A particle in a hexomino

· · A B
C D E ·
F · · ·

A to F are unit squares. Bound the lowest eigenvalue λ of the continuum −∇² in the lettered region, with ψ = 0 on its walls. Which shared edges matter most to the lower bound?

Bounds are rounded outwards (lower ones down, upper ones up). Gaps, losses and percentages come from the printed bounds.

Enlarging the region lowers λ, so the enclosing 4×3 box gives λ ≥ π²(1/16 + 1/9) ≥ 1.713. Rounding it into a disc of the same area 6 also lowers it (Faber–Krahn), so λ ≥ 2.4048²π/6 ≥ 3.028. Along a wall-to-wall chord of length ℓ, the kinetic energy is at least π²/ℓ² per unit probability. Summed over the axis-parallel chords through a point, 1/ℓ² is 1/9 + 1/4 = 13/36 in C and E; 1/4 + 1/4 = 1/2 in A; 1/9 + 1 = 10/9 in D; 1/4 + 1 = 5/4 in B and F. So λ ≥ 13π²/36 ≥ 3.564.

The inscribed 3×1 rectangle CDE gives λ ≤ 10π²/9 ≤ 10.97. A better trial state mixes the normalized ground states of four rectangles, each extended by zero: u₁ on CDE (3×1, level 10.97), u₂ on AB (2×1, level 12.34), u₃ on AE (1×2, level 12.34) and u₄ on CF (1×2, level 12.34). Where they overlap, (∫uᵢuⱼ, ∫∇uᵢ·∇uⱼ) is (0.214, 0.767) for u₁u₃ and u₁u₄; (0.360, 1.78) for u₂u₃. These are rounded to the safe side, and ψ = 10u₁ + 4u₂ + 7u₃ + 5u₄ has ∫ψ² ≥ 261.52 and ∫|∇ψ|² ≤ 2491.36, so λ ≤ 9.527.

Hersch's method gives each shared edge its own number p, and adds p∫ψ² over that edge to the energy on one side and −p∫ψ² on the other, which changes nothing in total. Each square then separates into intervals with these Robin coefficients at their ends (∞ at walls), and λ is at least the lowest square's level. The table gives each interval's two coefficients and its ground state, with rounded constants and coordinates measured within the square, and adds up the exact levels, each rounded down.

square | x ends: ground state | y ends: ground state | level ≥
A | (∞, 1.7): sin(2.22x) | (−0.1, ∞): sin(1.50(1−y)) | 4.94 + 2.26 = 7.20
B | (−1.7, ∞): sinh(1.55(1−x)) | (∞, ∞): sin(πy) | −2.42 + 9.86 = 7.44
C | (∞, −0.1): sin(1.50x) | (1.7, ∞): sin(2.22(1−y)) | 2.26 + 4.94 = 7.20
D | (0.1, −1.5): cosh(1.61x + 0.062) | (∞, ∞): sin(πy) | −2.60 + 9.86 = 7.26
E | (1.5, ∞): sin(2.17(1−x)) | (∞, 0.1): sin(1.63y) | 4.72 + 2.66 = 7.38
F | (∞, ∞): sin(πx) | (∞, −1.7): sinh(1.55y) | 9.86 − 2.42 = 7.44

Hence λ ≥ 7.20, set by A and C. Subdividing tightens this. Each row below uses the optimal p on its grid for the lower bound, and Rayleigh–Ritz with piecewise biquadratic functions for the upper one. Graded parts grow as 1:3:5:… from both ends.

parts per side | numbers p | functions | lower | upper | gap/upper | time
1 | 5 | 11 | 7.31 | 8.79 | 17% | 9 ms
2 equal | 34 | 69 | 7.82 | 8.64 | 9.5% | 20 ms
4 equal | 164 | 329 | 8.18 | 8.57 | 4.6% | 30 ms
8 equal | 712 | 1425 | 8.37 | 8.54 | 2.0% | 90 ms
8 graded | 712 | 1425 | 8.440 | 8.525 | 1.0% | 90 ms
16 graded | 2960 | 5921 | 8.497 | 8.522 | 0.29% | 0.4 s

The certificate's 7.20 closes 73% of the gap between the chords' 3.564 and the upper bound 8.522.

The undivided squares give 7.311 with optimal p. Here one edge at a time is held at p = 0, a plain Neumann cut, and the others are re-optimized.

edge | size of its best p | λ ≥ | loss
A–B | 1.74 | 6.097 | 1.214
D–E | 1.48 | 6.135 | 1.176
C–F | 1.74 | 6.998 | 0.313
A–E | 0.07 | 7.221 | 0.090
C–D | 0.07 | 7.307 | 0.004